Delsarte–Yudin bounds for 160 particles on the sphere S¹⁹ with the exponential repulsion exp(−3r)

N = 160 classical particles lie on the unit sphere in ℝ²⁰, and r is the chord between two. The energy E sums exp(−3r) over all 12720 pairs, and E₀ is its minimum.

Bounds are rounded outwards (lower ones down, upper ones up). Gaps come from the printed bounds, and shares of the gap are rounded so that they add up.

Write exp(−3r) as f(t), with t = x·y = 1 − r²/2. The zonal polynomials of S¹⁹ are P₁ = t, P₂ = (20t² − 1)/19, P₃ = (22t³ − 3t)/19, P₄ = (176t⁴ − 44t² + 1)/133, … By the addition theorem, each structure factor S_k = 1 + (1/80) Σ_pairs P_k(t) is a sum of squares. For h = Σ c_k P_k,
E = 12800 c₀ − 80 h(1) + Σ_pairs (f − h) + 80 Σ_(k≥1) c_k S_k,
so E₀ ≥ 12800 c₀ − 80 h(1) if h ≤ f and c₁, c₂, … ≥ 0.

Where should h touch f? The uniform moments are ⟨t^j⟩ = 0, 1/20, 0, 3/440, … If S₁ to S_m vanished, a particle's 159 partners would have Σ t^j = 160⟨t^j⟩ − 1 = −1, 7, −1, 1/11, … up to j = m. Rule m, the Gauss or Radau quadrature for these sums, puts w partners at each root t of a polynomial. As f's derivatives are nonnegative, its Hermite interpolant there is an h ≤ f. Each has c_k ≥ 0, and proves E₀ ≥ 80 Σ w f. The last column is the rule's own 1 + Σ w P_(m+1)(t), which no real configuration can make negative. All entries are calculated from the unrounded t and w.
m | polynomial | t (w) | f(t) | lower bound | S_(m+1)
1 | 159t + 1 | −0.006 (159) | 0.01418 | 180.3 | −7.4
2 | (t + 1)(79t − 3) | −1 (6.78), 0.038 (152.22) | 0.002479, 0.01559 | 191.15 | −6.7
3 | 139t² + 19t − 6 | −0.287 (56.94), 0.150 (102.06) | 0.008122, 0.02003 | 200.509 | 0.46
At m = 4 the rule needs w = −0.56 at t = −1. Rule 3 has S₅ = 1.4, S₆ = 1.2, S₇ = 0.86, S₈ = 0.95, S₉ = 1.0, and nothing negative up to k = 16, so by duality those degrees add nothing.

For an explicit h of degree 3, round the nodes to −0.3, −0.3, 0.15, 0.15 (doubled where h is tangent). Calculated unrounded and shown to 7 decimals, f's divided differences are
order 0: 0.007928, 0.007928, 0.02001, 0.02001
order 1: 0.0147502, 0.026849, 0.046041
order 2: 0.0268861, 0.0426489
order 3: 0.0350284
h = 0.007928 + 0.0147502(t + 0.3) + 0.0268861(t + 0.3)² + 0.0350284(t + 0.3)²(t − 0.15)
= 0.0142999 + 0.0308819t + 0.0426489t² + 0.0350284t³
= 0.0164324 + 0.0356585 P₁ + 0.0405165 P₂ + 0.0302518 P₃.
Here f − h = (t + 0.3)²(t − 0.15)² f⁽⁴⁾(ξ)/24 ≥ 0, h(1) = 0.1228592 and E₀ ≥ 200.50.

The best of 54 numerical descents has, numerically, 160 inequivalent sites, with t from −0.506 to 0.306. Its verified energy gives 200.509 ≤ E₀ ≤ 200.968. Random positions average 212.65, so the correlation energy (the amount that the upper bound saves) is 11.68. Relative to the correlation energy, the gap is 177% at degree 1, 84% at 2 and 3.9% at 3.

Of the remaining gap of 0.459, Σ (f − h) supplies 95.4% (all shares are uncertified, and from unrounded values). Here the trial's pairs are assigned to the relaxed optimum's nearest shell in t:
r | partners, relaxed | partners, trial | share of gap
1.304 | 102 | 103.45 | 59.1%
1.604 | 56.9 | 55.55 | 36.3%
The S_k supply 4.6%. Forbidding P_k at degree 3 adds the last column to the relative gap. A 0 means zero within the solvers' tolerance.
k | c_k | relaxed S_k | trial S_k | share of gap | loss
1 | 0.0357 | 0 | 2.9×10⁻⁸ | under 0.1% | 982%
2 | 0.0405 | 0 | 0.00028 | 0.2% | 173%
3 | 0.0309 | 0 | 0.0082 | 4.4% | 80%

No slack term can exceed the gap, so a ground state has every r ≥ 0.17 (by interval bounds on the last f − h; the trial's least is 1.178) and S₁ ≤ 0.459/(80c₁) ≤ 0.17, or |Σx| ≤ 5.3.